Frustrating spins 1/2 on a 7-site fragment of the body-centred cubic lattice

All 7 sites have spin s = 1/2. H = Σ J Sᵢ·Sⱼ over 10 bonds:
J = 1 on 1–2, 1–3, 1–4, 2–5, 3–5, 5–7
J = −1 on 4–6, 6–7
J = x on 2–6, 3–6
As x rises from 0, bound the first point x* at which the ground state's total spin changes.

Bounds are rounded outwards (lower ones down, upper ones up), and the intercepts and slopes of the states' lines are rounded up. Percentages come from the printed bounds.

Write H = A + xB. For x ≤ 0, Lieb–Mattis applies to the sublattices {1,5} and {2,3,4,6,7}, of spins 2×1/2 = 1 and 5×1/2 = 5/2, so S = 3/2. Let E be the lowest energy with S = 3/2, and F that of the other 3 sectors. Certified diagonalization (<0.1 s) gives, at x = 0:
S | multiplets | energy ≥ | slope ⟨B⟩ ≤
1/2 | 14 | −2.158 | −0.850
3/2 | 14 | −2.890 | 0.382
5/2 | 6 | −1.353 | 0.360
7/2 | 1 | 0.999 | 0.501

Split B into solvable pieces, with S(…) summing spins:
  S₆·S(2,3) ≥ −(1/2)×(1 + 1) = −1
So B ≥ −1. By Weyl, F ≥ −2.158 − x while E's state at x = 0 gives E ≤ −2.889 + 0.382x, so x* ≥ 0.731/1.382 ≥ 0.528.

E and F are concave, so they lie above their chords and below their states' lines ⟨A⟩ + x⟨B⟩. The spin holds while one of E's lines is under F's chords, and has changed once one of F's lines is under E's chords. A coarse scan first finds the spin changed at x = 1, so start there.
x = 1: E ≥ −2.729 with line −2.481 − 0.246x, and F ≥ −3.097 (S = 1/2) with line −2.12 − 0.975x.
  −2.889 + 0.382x minus F's chord is −0.731 at 0 and 0.59 at 1, so x* ≥ 1×0.731/1.321 ≥ 0.55.
  −2.12 − 0.975x minus E's chord is 0.77 at 0 and −0.366 at 1, so x* ≤ 1×0.77/1.136 ≤ 0.68.
x = 0.6: E ≥ −2.715 with line −2.804 + 0.149x, and F ≥ −2.71 (S = 1/2) with line −2.134 − 0.957x.
  [0, 0.6] is safe: at worst, at 0.6, −2.714 < −2.710.
  −2.804 + 0.149x minus F's chord is −0.0046 at 0.6 and 0.442 at 1, so x* ≥ 0.6 + 0.4×0.0046/0.4466 ≥ 0.6041.
  −2.134 − 0.957x minus E's chord is 0.0068 at 0.6 and −0.362 at 1, so x* ≤ 0.6 + 0.4×0.0068/0.3688 ≤ 0.6074.
x = 0.609: E ≥ −2.7137 with line −2.8001 + 0.1422x, and F ≥ −2.7178 (S = 1/2) with line −2.1342 − 0.9581x.
  −2.8001 + 0.1422x minus F's chord is −0.00478 at 0.6 and 0.0042998 at 0.609, so x* ≥ 0.6 + 0.009×0.00478/0.0090798 ≥ 0.6047.
  −2.1342 − 0.9581x minus E's chord is 0.00594 at 0.6 and −0.0039829 at 0.609, so x* ≤ 0.6 + 0.009×0.00594/0.0099229 ≤ 0.6054.

So 0.6047 ≤ x* ≤ 0.6054. The width is 0.12% of the lower end, and Weyl's bound reached 87% of that end. To first order in x, S = 1/2 would cross at (−2.158 + 2.89)/(0.382 + 0.85) ≈ 0.594. Classical spins start to cant near 0.400. Further diagonalization finds a ground state with S = 1/2 at x = 0.607, 1, 1.5, 2, 3, 5 and 10.